The Jordan–Wigner solution of the XY model on an open chain of three sites

Each site has a spin ½ with Pauli matrices X, Y, Z, and a string is a product of these. Enclose the lowest eigenvalue E₀ of
  (a) H = −X₁X₂ − X₂X₃ + Y₁Y₂ + Y₂Y₃
  (b) H = 2X₁X₂ + 2X₂X₃ − 3Y₁Y₂ − 3Y₂Y₃
  (c) H = −X₁X₂ − X₂X₃ − 2Y₁Y₂ − 2Y₂Y₃
  (d) H = −2X₁X₂ − 2X₂X₃ − 2Y₁Y₂ − Y₂Y₃

(a) Let aⱼ = Z₁⋯Zⱼ₋₁Xⱼ and bⱼ = Z₁⋯Zⱼ₋₁Yⱼ, which all anticommute and square to 1. Then X₁X₂ = ia₂b₁, X₂X₃ = ia₃b₂, Y₁Y₂ = ia₁b₂, Y₂Y₃ = ia₂b₃. So H = Σ Mⱼₖ iaⱼbₖ. Rotating the a's and the b's separately makes M diagonal, so the levels are Σ ±ε over its singular values ε.

Here M = [[0, 1, 0], [−1, 0, 1], [0, −1, 0]] and MMᵀ = [[1, 0, −1], [0, 2, 0], [−1, 0, 1]], with characteristic polynomial x³ − 4x² + 4x = x(x − 2)². Its roots x = ε² give
  ε² = 2, so ε = √2, twice
  ε² = 0, so ε = 0
The lowest level is −√2 − √2 = −2√2 ≈ −2.8284.

So E₀ = −2√2 ≈ −2.8284, and a zero mode makes it degenerate. The term-by-term bound, −4, is 41% too low.

(b) Here M = [[0, −3, 0], [2, 0, −3], [0, 2, 0]] and MMᵀ = [[9, 0, −6], [0, 13, 0], [−6, 0, 4]], with characteristic polynomial x³ − 26x² + 169x = x(x − 13)². Its roots x = ε² give
  ε² = 13, so ε = √13, twice
  ε² = 0, so ε = 0
The lowest level is −√13 − √13 = −2√13 ≈ −7.2111.

So E₀ = −2√13 ≈ −7.2111, and a zero mode makes it degenerate. The term-by-term bound, −10, is 39% too low.

(c) Here M = [[0, −2, 0], [−1, 0, −2], [0, −1, 0]] and MMᵀ = [[4, 0, 2], [0, 5, 0], [2, 0, 1]], with characteristic polynomial x³ − 10x² + 25x = x(x − 5)². Its roots x = ε² give
  ε² = 5, so ε = √5, twice
  ε² = 0, so ε = 0
The lowest level is −√5 − √5 = −2√5 ≈ −4.4721.

So E₀ = −2√5 ≈ −4.4721, and a zero mode makes it degenerate. The term-by-term bound, −6, is 34% too low.

(d) Here M = [[0, −2, 0], [−2, 0, −1], [0, −2, 0]] and MMᵀ = [[4, 0, 4], [0, 5, 0], [4, 0, 4]], with characteristic polynomial x³ − 13x² + 40x = x(x − 8)(x − 5). Its roots x = ε² give
  ε² = 8, so ε = 2√2
  ε² = 5, so ε = √5
  ε² = 0, so ε = 0
The lowest level is −√5 − 2√2 = −2√2 − √5 ≈ −5.0645.

So E₀ = −2√2 − √5 ≈ −5.0645, and a zero mode makes it degenerate. The term-by-term bound, −7, is 38% too low.